A colour centre with 6 nuclei, in a field

An electron spin 1/2 has H = 40 Sᶻ + Σ A S·I (model values, MHz) with 1 × ¹⁴N (I = 1, A = 50), 1 × ¹³C (I = 1/2, A = 40), 1 × ¹³C (I = 1/2, A = 8) and 3 × ¹³C (I = 1/2, A = 1). Bound the lowest energy E at M = Sᶻ + Σ Iᶻ = −2, 0 and 1.

Bounds are rounded outwards (lower ones down, upper ones up), and the pieces' minima and the coefficients in Hψ/ψ are rounded down. Gains and percentages come from the printed bounds.

A star of bonds has no sign problem, so by Perron–Frobenius each group's total spin K is maximal in the lowest state, K = (1, 1/2, 1/2, 3/2). Give each a piece A S·K + βSᶻ − μm, with m = Sᶻ + Kᶻ. These sum to H − μM if Σβ = 40 + 3μ, and then E ≥ μM + the sum of their minima. Their lower Breit–Rabi levels are −A/4 − μm − ½√(A²(K+½)² + 2Aβm + β²), or AK/2 ± β/2 − μm in the stretched states m = ±(K+½). With μ = 0, β = (14, 22, 4, 0) gives E ≥ −52.877 − 32.826 − 6.473 − 1.250 = −93.426 at every M.

Barta's bound is E ≥ min Hψ/ψ for any ψ > 0, with the off-diagonal elements made negative. View a group as 2K qubits with n up, and take ψ = Π zⁿ. To the diagonal energy, flip-flops add −Σ|A|z(2K − n)/2 with the electron up, and −Σ|A|n/(2z) with it down.

M = −2. The basis state Sᶻ = −1/2, Kᶻ = (1, −1/2, −1/2, −3/2) gives E ≤ −(40 + 50×1 − 40×1/2 − 8×1/2 − 1×3/2)/2 = −32.25. With μ = −8 the minima are:
  A = 50, β = 23.4, at m = −1/2: −12.5 − 4 − ½√(75² − 1170 + 23.4²) ≥ −51.865
  A = 40, β = −0.8, at m = 0: −10 − ½√(40² + 0.8²) ≥ −30.004
  A = 8, β = −0.2, at m = 0: −2 − ½√(8² + 0.2²) ≥ −6.002
  A = 1, β = −6.4, at m = −2 (stretched): 0.75 + 3.2 − 16 ≥ −12.050
So E ≥ −51.865 − 30.004 − 6.002 − 12.050 + 16 = −83.921. With z = (1.01, 0.673, 0.0875, 0.0102), Hψ/ψ is at least:
  electron up, Σn = 1: −82.076 + 50.25n₁ + 33.46n₂ + 4.35n₃ + 0.505n₄, least at (0, 0, 0, 1): −81.571
  electron down, Σn = 2: 17.75 − 49.753n₁ − 49.718n₂ − 49.715n₃ − 49.52n₄, least at (2, 0, 0, 0): −81.756
So E ≥ −81.756 by Barta. Diagonalizing 12 states certifies [−62.072, −62.071], with ⟨Kᶻ⟩ ≈ (0.16, −0.02, −0.47, −1.50).

M = 0. The basis state Sᶻ = −1/2, Kᶻ = (1, 1/2, 1/2, −3/2) gives E ≤ −(40 + 50×1 + 40×1/2 + 8×1/2 − 1×3/2)/2 = −56.25. With μ = −1 the minima are:
  A = 50, β = 11, at m = 1/2: −12.5 + 0.5 − ½√(75² + 550 + 11²) ≥ −51.674
  A = 40, β = 20, at m = 0: −10 − ½√(40² + 20²) ≥ −32.361
  A = 8, β = 4, at m = 0: −2 − ½√(8² + 4²) ≥ −6.473
  A = 1, β = 2, at m = −2 (stretched): 0.75 − 1 − 2 ≥ −2.250
So E ≥ −51.674 − 32.361 − 6.473 − 2.250 = −92.758. With z = (1.3, 1.3, 1.3, 1), Hψ/ψ is at least:
  electron up, Σn = 3: −115.45 + 57.5n₁ + 46n₂ + 9.2n₃ + n₄, least at (0, 0, 0, 3): −112.45
  electron down, Σn = 4: 17.75 − 44.231n₁ − 35.385n₂ − 7.077n₃ − n₄, least at (2, 1, 1, 0): −113.174
So E ≥ −113.174 by Barta. Diagonalizing 22 states certifies [−72.1664, −72.1663], with ⟨Kᶻ⟩ ≈ (0.90, 0.47, 0.50, −1.50).

M = 1. The basis state Sᶻ = −1/2, Kᶻ = (1, 1/2, 1/2, −1/2) gives E ≤ −(40 + 50×1 + 40×1/2 + 8×1/2 − 1×1/2)/2 = −56.75. With μ = −0.3 the minima are:
  A = 50, β = 13.1, at m = 1/2: −12.5 + 0.15 − ½√(75² + 655 + 13.1²) ≥ −52.511
  A = 40, β = 21, at m = 0: −10 − ½√(40² + 21²) ≥ −32.589
  A = 8, β = 4, at m = 0: −2 − ½√(8² + 4²) ≥ −6.473
  A = 1, β = 1, at m = −1: −0.25 − 0.3 − ½√(2² − 2 + 1²) ≥ −1.417
So E ≥ −52.511 − 32.589 − 6.473 − 1.417 − 0.3 = −93.29. With z = (1.37, 1.38, 10.9, 94.1), Hψ/ψ is at least:
  electron up, Σn = 4: −298.6 + 59.25n₁ + 47.6n₂ + 47.6n₃ + 47.55n₄, least at (0, 1, 0, 3): −108.35
  electron down, Σn = 5: 17.75 − 43.249n₁ − 34.493n₂ − 4.367n₃ − 0.506n₄, least at (2, 1, 1, 1): −108.114
So E ≥ −108.35 by Barta. Diagonalizing 19 states certifies [−72.5434, −72.5433], with ⟨Kᶻ⟩ ≈ (0.90, 0.47, 0.50, −0.50).

Each bound's distance from the upper end of E's enclosure, relative to that end's gain below the basis state. The last two bounds optimize a log ψ that is quadratic in the n's:
M | gain | pieces | Barta | quadratic, lower | quadratic, upper
−2 | 29.821 | 73% | 66% | −62.072 (<0.01%) | −62.071 (<0.01%)
0 | 15.9163 | 129% | 258% | −72.205 (0.24%) | −72.1663 (<0.01%)
1 | 15.7933 | 131% | 227% | −72.68 (0.87%) | −72.5432 (<0.01%)